A two-dimensional donor in a disc with a magnetic field: hypervirial bounds

In effective atomic units, H = ½(−i∇ + A)² − 1/r acts in the 2D continuum region r < 0.5, with ψ = 0 at r = 0.5. The vector potential A_φ = 4r describes a uniform field B = 8. States go as e^(imφ). Use moments of the density to locate E, the lowest level with m = 0, and its force on the wall at r = R = 0.5, meaning −∂E/∂R at fixed potential. Levels are counted within that sector.

Bounds, including intermediate ones, are rounded outwards (lower ones down, upper ones up). Gaps come from the printed numbers.

Here ½(m/r + A_φ)² = 8r². With r = ½x and e = ½E, u = √r × (radial function) obeys −u″ + Qu = eu, where Q = −(1/4)/x² − 1/x + x². Let ∫u² dx = 1 and w = u′(1)². For g(0) = 0, the commutator with g∂ + ∂g gives ⟨Dg⟩ = g(1)w, where Dg = ½g‴ + 2(e − Q)g′ − Q′g. So
  g = x: w = 2e + ⟨1/x⟩ − 4⟨x²⟩
  g = x²: w = 4e⟨x⟩ + ½⟨1/x⟩ + 3 − 6⟨x³⟩
  g = x³: w = 6e⟨x²⟩ + 4 + 5⟨x⟩ − 8⟨x⁴⟩
  g = x⁴: w = 8e⟨x³⟩ + (27/2)⟨x⟩ + 7⟨x²⟩ − 10⟨x⁵⟩
  g = x⁵: w = 10e⟨x⁴⟩ + 32⟨x²⟩ + 9⟨x³⟩ − 12⟨x⁶⟩
  g = x⁶: w = 12e⟨x⁵⟩ + (125/2)⟨x³⟩ + 11⟨x⁴⟩ − 14⟨x⁷⟩
If Dg > 0 inside and g(1) ≤ 0, the two sides have opposite signs, so no level has that e. Dg is linear in e, so checking two energies excludes all between. The windows below are placed knowing the levels, from local-energy bounds.

The term 8r² is at least 0. Removing the wall at r = 0.5 lowers every level, to the Coulomb level n = 1/2, so E ≥ −1²/(2·0.5²) = −2.000. The search therefore starts at e = −1.

g = −2x + 4x² − 3x³ + x⁴ has g(1) = 0 and
  x·Dg = e(−4x + 16x² − 18x³ + 8x⁴) − (3/2)x² + 15x³ − 24x⁴ + 24x⁵ − 10x⁶.
At e = −1 that is 4x − (35/2)x² + 33x³ − 32x⁴ + 24x⁵ − 10x⁶, whose coefficients of x^j(1 − x)^(6 − j) are 0, 4, 5/2, 3, 2, 9, 3/2.
At e = −0.5 that is 2x − (19/2)x² + 24x³ − 28x⁴ + 24x⁵ − 10x⁶, whose coefficients of x^j(1 − x)^(6 − j) are 0, 2, 1/2, 6, 7, 12, 5/2.
This excludes −1 ≤ e ≤ −0.5.

g = −37x + 74x² − 44x³ − 3x⁴ + 14x⁵ − 4x⁶ has g(1) = 0 and
  x·Dg = e(−74x + 296x² − 264x³ − 24x⁴ + 140x⁵ − 48x⁶) + 46x − (521/2)x² + 575x³ − 568x⁴ + 308x⁵ + 30x⁶ − 168x⁷ + 56x⁸.
At e = −0.5 that is 83x − (817/2)x² + 707x³ − 556x⁴ + 238x⁵ + 54x⁶ − 168x⁷ + 56x⁸, which stays above 0.28x on 0 < x < 1, coming closest near x = 0.52.
At e = 0.5 that is 9x − (225/2)x² + 443x³ − 580x⁴ + 378x⁵ + 6x⁶ − 168x⁷ + 56x⁸, which stays above 0.11x on 0 < x < 1, coming closest near x = 0.18.
This excludes −0.5 ≤ e ≤ 0.5.

g = −2x + 5x² + 10x³ − 37x⁴ + 34x⁵ − 10x⁶ has g(1) = 0 and
  x·Dg = e(−4x + 20x² + 60x³ − 296x⁴ + 340x⁵ − 120x⁶) + 1/2 + 55x − (899/2)x² + 837x³ − 349x⁴ − 190x⁵ + 370x⁶ − 408x⁷ + 140x⁸.
At e = 8 that is 1/2 + 23x − (579/2)x² + 1317x³ − 2717x⁴ + 2530x⁵ − 590x⁶ − 408x⁷ + 140x⁸, which stays above 0.42 on 0 < x < 1, coming closest near x = 0.24.
At e = 13 that is 1/2 + 3x − (379/2)x² + 1617x³ − 4197x⁴ + 4230x⁵ − 1190x⁶ − 408x⁷ + 140x⁸, which stays above 0.13 on 0 < x < 1, coming closest near x = 0.11.
This excludes 8 ≤ e ≤ 13.

Local-energy bounds show that the lowest level is the only one between e = 0.5 and 8, with the next Δ ≈ 24.2 higher. For each degree of g, linear programs extend chains of excluded windows inwards from those two values until the steps become small, each aimed part of the way to the known level and checked exactly. On what is left, any g with g(1) = 1 puts w between the extremes of Dg.
degree | new windows | e ≥ | e ≤ | gap/Δ | w ≥ | w ≤ | seconds
4 | 1 | 0.5 | 8.0 | 0.31 | 4 | 19 | 0.07
6 | 16 | 1.4 | 3.3 | 0.079 | 6.9 | 9.3 | 0.3
8 | 34 | 1.92 | 2.44 | 0.021 | 7.47 | 8.17 | 0.7
10 | 9 | 1.92 | 2.34 | 0.017 | 7.48 | 8.04 | 0.3
12 | 2 | 1.93 | 2.34 | 0.017 | 7.50 | 8.03 | 0.2
14 | 2 | 1.94 | 2.33 | 0.016 | 7.51 | 8.02 | 0.3
16 | 2 | 1.95 | 2.32 | 0.015 | 7.52 | 8.01 | 0.4
The best of these give 3.90 ≤ E ≤ 4.64, and the force w/(2R³) = w/0.25 lies between 30.0 and 32.1.

The eigenfunction has e ≈ 2.138, ⟨1/x⟩ ≈ 4.224, ⟨x⟩ ≈ 0.3815 and ⟨x²⟩ ≈ 0.1834 (uncertified), so the first relation reads w ≈ 4.276 + 4.224 − 0.734 ≈ 7.77.